A Schur complement for two bosons and an impurity on a triangle

The bonds ⟨ij⟩ are 1–2, 1–3, 2–3. Two bosons hop with amplitude −t and an impurity with −t′. Two bosons on one site have energy U, and each boson on the impurity's site adds V. Enclose the lowest eigenvalue E₀ for
  (a) t = 1; t′ = 2; U = −4; V = −2
  (b) t = 1; t′ = 2; U = −2; V = 2
  (c) t = 1; t′ = 1; U = 6; V = 6

Bounds, including intermediate ones, are rounded outwards (lower ones down, upper ones up). Percentages come from the rounded numbers as printed.

(a) Let ψ depend on the particles' sites, in the order named. No off-diagonal element is positive, so by Perron–Frobenius some ground state is nonnegative and has every symmetry. Up to the site permutations (1 2 3) and (1 2), and exchanging the bosons, the amplitudes (with their weights) are ψ₁ on [1,1,1] (3), ψ₂ on [1,1,2] (6), ψ₃ on [1,2,1] (12), ψ₄ on [1,2,3] (6). The weight w counts the configurations that share an amplitude. H is symmetric for the squared norm Σ wψ², and ⟨H⟩ = Σ wψ(Hψ)/Σ wψ². On the amplitudes, H acts as
  (Hψ)₁ = −8ψ₁ − 4ψ₂ − 4ψ₃
  (Hψ)₂ = −2ψ₁ − 6ψ₂ − 2ψ₃ − 2ψ₄
  (Hψ)₃ = −ψ₁ − ψ₂ − 5ψ₃ − 3ψ₄
  (Hψ)₄ = −2ψ₂ − 6ψ₃

Single out ψ₁, which has the lowest diagonal entry. Call its index a, and write Hₐₖ for the coefficient of ψₖ in (Hψ)ₐ. The block Q of the other amplitudes has no positive off-diagonal element. So for any positive vector u, it exceeds the diagonal matrix of the ratios dₖ = (Qu)ₖ/uₖ by a sum of squares. Eliminating those amplitudes then proves H ≥ E, if E is below every dₖ and Σₖ HₐₖHₖₐ/(dₖ − E) ≤ Hₐₐ − E. With u = (1, …, 1) the ratios are −10, −9, −8, and E = −12.53 passes:
  8/(−10 + 12.53) + 4/(−9 + 12.53) ≤ 4.2952 ≤ −8 + 12.53 = 4.53.

With u = (3, 2, 2) the ratios are −26/3, −19/2, −9, and E = −12 passes:
  8/(−26/3 + 12) + 4/(−19/2 + 12) ≤ 4.0000 ≤ −8 + 12 = 4.

For an upper bound, ψ = (14, 8, 5, 4) has Hψ = (−164, −94, −59, −46) and ⟨H⟩ = (−6888 − 4512 − 3540 − 1104)/(588 + 384 + 300 + 96) = −1337/114 ≤ −11.7280. Second-order perturbation theory, Hₐₐ − Σₖ HₐₖHₖₐ/(Hₖₖ − Hₐₐ), gives −8 − 4 − 4/3 ≈ −13.333, provably too low.

Hence −12 ≤ E₀ ≤ −11.7280, a gap of 7.3% of the trial energy's depth below the best unsymmetrized configuration (at −8). Numerically (uncertified) E₀ ≈ −11.7284, so the lower bound has over 99% of the slack.

(b) Now
  (Hψ)₁ = 2ψ₁ − 4ψ₂ − 4ψ₃
  (Hψ)₂ = −2ψ₁ − 4ψ₂ − 2ψ₃ − 2ψ₄
  (Hψ)₃ = −ψ₁ − ψ₂ − ψ₃ − 3ψ₄
  (Hψ)₄ = −2ψ₂ − 6ψ₃

Single out ψ₂. With u = (1, …, 1) the ratios are −2, −5, −6, and E = −8 passes:
  8/(−2 + 8) + 2/(−5 + 8) + 4/(−6 + 8) ≤ 4.0000 ≤ −4 + 8 = 4.

With u = (5, 4, 5) the ratios are −6/5, −6, −24/5, and E = −7.74 passes:
  8/(−6/5 + 7.74) + 2/(−6 + 7.74) + 4/(−24/5 + 7.74) ≤ 3.7333 ≤ −4 + 7.74 = 3.74.

For an upper bound, ψ = (6, 9, 5, 6) has Hψ = (−44, −70, −38, −48) and ⟨H⟩ = (−792 − 3780 − 2280 − 1728)/(108 + 486 + 300 + 216) = −286/37 ≤ −7.7297. Second-order perturbation theory gives −4 − 4/3 − 2/3 − 1 = −7, provably too high.

Hence −7.74 ≤ E₀ ≤ −7.7297, a gap of 0.18% of the trial energy's depth below the best unsymmetrized configuration (at −2). Numerically E₀ ≈ −7.7334, so the lower bound has 64% of the slack.

(c) Now
  (Hψ)₁ = 18ψ₁ − 2ψ₂ − 4ψ₃
  (Hψ)₂ = −ψ₁ + 5ψ₂ − 2ψ₃ − 2ψ₄
  (Hψ)₃ = −ψ₁ − ψ₂ + 4ψ₃ − 2ψ₄
  (Hψ)₄ = −2ψ₂ − 4ψ₃

Single out ψ₄. With u = (1, …, 1) the ratios are 12, 2, 2, and E = −2.61 passes:
  4/(2 + 2.61) + 8/(2 + 2.61) ≤ 2.6031 ≤ 2.61.

With u = (1, 2, 2) the ratios are 6, 5/2, 5/2, and E = −2.44 passes:
  4/(5/2 + 2.44) + 8/(5/2 + 2.44) ≤ 2.4292 ≤ 2.44.

For an upper bound, ψ = (1, 4, 4, 10) has Hψ = (−6, −9, −9, −24) and ⟨H⟩ = (−18 − 216 − 432 − 1440)/(3 + 96 + 192 + 600) = −26/11 ≤ −2.3636. Second-order perturbation theory gives −4/5 − 2 = −2.8, provably too low.

Hence −2.44 ≤ E₀ ≤ −2.3636, a gap of 3.2% of the trial energy's depth below the best unsymmetrized configuration (at 0). Numerically E₀ ≈ −2.3661, so the lower bound has 97% of the slack.